Bounds on the spin states of a square of two-orbital ions with 12 electrons

The cluster has eight orbitals and 12 electrons, with model parameters in eV:
- ions A, B, C and D: orbitals a and b at ε = 0, with b raised by 0.5; U = 2, J = 0.3
Each atom has Σ εᵢnᵢ + U Σ nᵢ↑nᵢ↓, plus Kanamori's (U − 5J/2)nᵢnⱼ − 2J Sᵢ·Sⱼ + J(c†ᵢ↑c†ᵢ↓cⱼ↓cⱼ↑ + h.c.) for each pair of its orbitals. The hopping −t Σσ (c†ᵢσ cⱼσ + h.c.) has t = 0.6 for A(a)–B(a), B(a)–C(a), C(a)–D(a) and A(a)–D(a); t = 0.3 for A(b)–B(b), B(b)–C(b), C(b)–D(b) and A(b)–D(b).

E(S) is this finite model's lowest energy with total spin S, measured from 20 eV, the rounded minimum without hopping. Which spin is lowest, and how much of the Hilbert space does a proof need?

Bounds are rounded outwards (lower ones down, upper ones up, after a tiny safety margin that can shift even round values). Unless stated otherwise, differences and percentages come from the printed numbers.

Write n(s) for an atom with n electrons and spin s. The atomic multiplets used below are
- A, B, C and D: 2(1) at 1.6; 2(0) at 1.917, 2.2 and 3.083; 3(1/2) at 5 and 5.5; 4(0) at 10

Sort the states of spin S into classes by the multiplet on each atom, merging classes that differ by a symmetry of the bond pattern. If a state's parts have lengths xₖ, then ⟨H⟩ ≥ Σ fₖxₖ² − 2Σ τₖₗxₖxₗ, where fₖ is class k's atomic energy and τₖₗ, for l < k, is the norm of the hopping between two classes. So this comparison matrix's lowest eigenvalue bounds E(S) from below. H also conserves the parity of the electron count in each of {A(a), B(a), C(a), D(a)} and {A(b), B(b), C(b), D(b)}, so each parity sector can have its own matrix, and E(S) is at least the least of their bounds. Numerically a lowest state lies in (even, even) for S = 0 and 1 and (odd, odd) for S = 2. There the matrix has 33 classes for S = 0, 26 classes for S = 1 and six classes for S = 2, of which the table lists the main ones.

class | A B C D | f | τ to earlier rows, S = 0 | τ to earlier rows, S = 1 | τ to earlier rows, S = 2 | x² at the bound, S = 0 | true weight
1 | 3(1/2) 3(1/2) 3(1/2) 3(1/2) | 0.5 | no such state | no such state | – | – | –
2 | 3(1/2) 3(1/2) 3(1/2) 3(1/2) | 5.5 + 5 + 5.5 + 5 − 20 = 1 | – | – | no such state | 0.124 | 0.130
3 | 3(1/2) 3(1/2) 3(1/2) 3(1/2) | 5.5 + 5.5 + 5 + 5 − 20 = 1 | – | – | no such state | 0.206 | 0.194
4 | 4(0) 3(1/2) 2(1) 3(1/2) | 1.6 | no such state | no such state | – | – | –
5 | 4(0) 3(1/2) 3(1/2) 2(1) | 1.6 | no such state | no such state | 1.27 to 1, 1.27 to 4 | – | –
6 | 4(0) 3(1/2) 3(1/2) 2(1) | 10 + 5 + 5.5 + 1.6 − 20 = 2.1 | 1.04 to 2, 0.424 to 3 | 1.04 to 2, 0.424 to 3 | no such state | 0.107 | 0.153
7 | 4(0) 3(1/2) 2(1) 3(1/2) | 2.1 | 0.450 to 6 | 0.600 to 6 | no such state | 0.072 | 0.093
8 | 4(0) 3(1/2) 3(1/2) 2(1) | 10 + 5.5 + 5 + 1.6 − 20 = 2.1 | 0.520 to 2, 0.849 to 3, 0.900 to 7 | 0.520 to 2, 0.849 to 3, 1.20 to 7 | no such state | 0.106 | 0.139
9 | 4(0) 3(1/2) 3(1/2) 2(0) | 10 + 5 + 5.5 + 2.2 − 20 = 2.7 | 1.04 to 2, 0.424 to 3, 0.260 to 7 | 0.849 to 2, 0.300 to 3, 0.260 to 7 | no such state | 0.053 | 0.029
10 | 4(0) 3(1/2) 2(0) 3(1/2) | 2.7 | 0.260 to 6, 0.520 to 8, 0.450 to 9 | 0.260 to 6, 0.520 to 8, 0.450 to 9 | no such state | 0.034 | 0.022
11 | 4(0) 3(1/2) 3(1/2) 2(0) | 10 + 5.5 + 5 + 2.2 − 20 = 2.7 | 0.520 to 2, 0.849 to 3, 0.520 to 7, 0.900 to 10 | 0.424 to 2, 0.600 to 3, 0.520 to 7, 0.900 to 10 | no such state | 0.059 | 0.026
12 | 4(0) 3(1/2) 3(1/2) 2(0) | 2.917 | 0.578 to 3, 0.354 to 7, 0.204 to 10 | 0.578 to 3, 0.354 to 7, 0.204 to 10 | no such state | 0.027 | 0.027
13 | 4(0) 3(1/2) 2(0) 3(1/2) | 3.083 | 1.00 to 6, 0.578 to 9 | 1.00 to 6, 0.578 to 9 | no such state | 0.018 | 0.023
14 | 4(0) 3(1/2) 3(1/2) 2(0) | 3.083 | 1.16 to 3, 0.708 to 7, 0.409 to 10, 0.454 to 13 | 1.16 to 3, 0.708 to 7, 0.409 to 10, 0.454 to 13 | no such state | 0.048 | 0.051
the rest | … | … | … | … | … | 0.146 | 0.113

With their entries unrounded, the whole matrices' lowest eigenvalues are at least −1.490, −1.530 and −0.604. Next, keep all states below a cut in f. Alone they give an upper bound. Keeping their coupling to the rest, whose own block is replaced by floors from its comparison matrix, gives a lower bound. For S = 0 the cuts keep 10, 164, 314 and 332 of 336 states. The last row is a verified diagonalization, and the others took 1.4 s in all.

method | E(0) | E(1) | E(2)
classes by charge alone | ≥ −2.348 | ≥ −2.052 | ≥ −1.380
classes by multiplet | ≥ −1.490 | ≥ −1.530 | ≥ −0.626
classes by multiplet and parity | ≥ −1.490 | ≥ −1.530 | ≥ −0.626
cut at 1 eV | [−1.490, 0.001] | [−1.530, 0.001] | [−0.626, 0.001]
cut at 3 eV | [−1.436, −0.539] | [−0.747, −0.608] | [−0.604, −0.603]
cut at 6 eV | [−1.080, −1.075] | [−0.716, −0.715] | [−0.604, −0.603]
cut at 10 eV | [−1.080, −1.078] | [−0.716, −0.715] | [−0.604, −0.603]
all states | [−1.0800, −1.0799] | [−0.7156, −0.7155] | [−0.6035, −0.6034]

For S = 0 the multiplet bound in the sector shown misses the last row's upper end by 0.4101 eV, or 38% of |E(0)|, which measures the gain from hopping. Making the true state's couplings between classes all negative accounts for 6% of the unrounded slack; that part is interference around loops of classes. The ground state is a singlet, and the triplet is 364.3 to 364.5 meV higher. Given its upper bound, the rows down to the cut at 3 eV already exclude the other spins shown. Comparing the bounds by multiplet and parity with each other would wrongly favour S = 1.

With every hopping scaled, the bound by multiplet and parity and a numerical eigenvector give these brackets.

factor | E(0) | E(1) | E(2) | width/|E(0)|
0.25 | [−0.03477, −0.03379] | [−0.02311, −0.02285] | [−0.00001, 0.00001] | 2.9%
0.5 | [−0.151, −0.130] | [−0.1000, −0.0914] | [−0.00001, 0.00001] | 16%
1.5 | [−3.320, −2.713] | [−3.392, −2.087] | [−1.838, −1.456] | 22%
2 | [−5.220, −4.411] | [−5.299, −3.516] | [−3.081, −2.333] | 18%